Four strictly correlated electrons in a Gaussian dot with a dome-shaped core

In the continuous plane, four electrons have a density ρ that is the sum of a part ∝ (1 − r²/4)² for r < 2, holding 0.5, and a part ∝ exp(−r²/9), holding 3.5. Pairs at distance d repel with w = 1/d. V is the least mean repulsion of any plan, a joint distribution of the 4 positions with density ρ.

Bounds on V and on integrals are rounded outwards (lower ones down, upper ones up), and percentages come from the printed numbers. The tangent's constant term is rounded down.

For a closed-form bound, project each position stereographically to a unit vector X in three dimensions, with r = 2.1 on the equator. Then 1/d = cc′/|X − X′| for c² = 4.2/(4.41 + r²). By its tangent in |X − X′|² near 1.65², 1/|X − X′| is at least 0.6864 + 0.2226 X·X′. The pair sums are squares of Σc and ΣcX less self-terms, and a mean square is at least the squared mean. With ∫ρc ≥ 2.672, ∫ρc² ≤ 1.921 and |∫ρcX| ≥ 0.39, this gives V ≥ ½[0.6864(2.672² − 1.921) + 0.2226(0.39² − 1.921)] ≥ 1.59.

Upper bounds. The mean number N(r) within r is 1, 2, … at r = 1.30, 2.24, 3.36. Cut ρ into 1600 thin annuli of equal weight, deal them into 400 equally likely configurations, optimize each one's angles and rotate it at random. Placing electrons at N(r) = t, 1 + t, 2 + t, … for 0 < t < 1 gives V ≤ 1.641893, the zigzag t, 2 − t, 2 + t, 4 − t gives 1.605958, and annealing the deal gives 1.600884 (2 s).

Lower bounds. Suppose w ≥ g = u(r) + u(r′) + Σ_{l≤L} K_l(r, r′) cos lθ at all radii and mutual angles θ, where each kernel K_l is positive semidefinite. Summed over all pairs and self-pairs, its term is a sum of squared multipole moments, which average at least those of ρ (zero for l > 0). So V ≥ 3∫ρu + ½∬ρρK₀ − ½Σ∫ρK_l(r, r). A semidefinite program finds g in 18 radial splines, and interval arithmetic checks it everywhere, lowering it slightly where needed. Gaps to the best plan are relative to its repulsion:
L | unknowns | V ≥ | gap | time | g at r = r′ = 2.2
0 | 171 | 1.390794 | 13% | 4 s | 0.227
1 | 342 | 1.596467 | 0.28% | 7 s | 0.312 + 0.102 cos θ
2 | 513 | 1.600575 | 0.019% | 8 s | 0.330 + 0.123 cos θ + 0.013 cos 2θ
3 | 684 | 1.600638 | 0.015% | 9 s | 0.330 + 0.124 cos θ + 0.014 cos 2θ
Terms of g under 0.0005 in size are left out.

So 1.600638 ≤ V ≤ 1.600884. What follows is uncertified.

The bound's derivative approximates the Kantorovich potential v = δV/δρ; a trap −v would balance the repulsion. The last three columns are averages over the best plan, for an electron at r and for the count within r:
r | N(r) | ρ | v − v(5.1) | r² × outward force | distance to nearest neighbour | count's variance
0.52 | 0.20 | 0.22 | 0.792 | 0.03 | 2.5 | 0.16
0.95 | 0.60 | 0.18 | 0.723 | 0.17 | 2.5 | 0.24
1.3 | 1.00 | 0.14 | 0.651 | 0.37 | 2.5 | 0.11
1.7 | 1.45 | 0.099 | 0.560 | 0.66 | 2.5 | 0.25
2 | 1.76 | 0.079 | 0.492 | 0.91 | 2.6 | 0.20
2.4 | 2.15 | 0.065 | 0.403 | 1.24 | 2.8 | 0.22
2.9 | 2.63 | 0.049 | 0.303 | 1.58 | 3.0 | 0.23
3.4 | 3.03 | 0.034 | 0.215 | 1.87 | 3.4 | 0.15
4 | 3.41 | 0.021 | 0.126 | 2.16 | 3.7 | 0.24
5.1 | 3.81 | 0.0069 | 0 | 2.53 | 4.6 | 0.16

How closely the rounded series for g follow w at r = r′ = 2.2 (rounded and not yet lowered, they can slightly exceed it):
θ | w | L = 1 | L = 2 | L = 3
15° | 1.741 | 0.411 | 0.460 | 0.462
30° | 0.878 | 0.400 | 0.443 | 0.444
45° | 0.594 | 0.384 | 0.417 | 0.418
60° | 0.455 | 0.363 | 0.385 | 0.385
75° | 0.373 | 0.338 | 0.351 | 0.350
90° | 0.321 | 0.312 | 0.317 | 0.316
105° | 0.286 | 0.286 | 0.287 | 0.286
120° | 0.262 | 0.261 | 0.262 | 0.261
150° | 0.235 | 0.224 | 0.230 | 0.230
180° | 0.227 | 0.210 | 0.220 | 0.220

Each program's dual is a relaxed pair distribution. In any plan 4 + 2⟨Σ_{i<j} cos lθ⟩ is a mean square, but these distributions need to keep it nonnegative only for l ≤ L:
l | L = 1 | L = 2 | L = 3 | plan
1 | 0.3 | 0.4 | 0.4 | 0.4
2 | −3 | 0.4 | 0.5 | 0.4
3 | 10 | 4 | 5 | 4
4 | 5 | 7 | 6 | 6
5 | −0.1 | 0.3 | 0.8 | 1.6
6 | 7 | 7 | 4 | 3

Some of the plan's configurations, as radii and angles from the outermost, with their repulsion before rounding:
3.3 at 0°, 3.3 at 136°, 2.2 at 248°, 0.37 at 67°: repulsion 1.63
4.0 at 0°, 2.9 at 148°, 1.9 at 255°, 0.65 at 54°: repulsion 1.62
4.7 at 0°, 2.5 at 155°, 1.8 at 261°, 0.86 at 50°: repulsion 1.60
5.3 at 0°, 2.3 at 162°, 1.6 at 269°, 1.0 at 54°: repulsion 1.58
3.6 at 0°, 3.5 at 180°, 1.2 at 271°, 1.2 at 89°: repulsion 1.62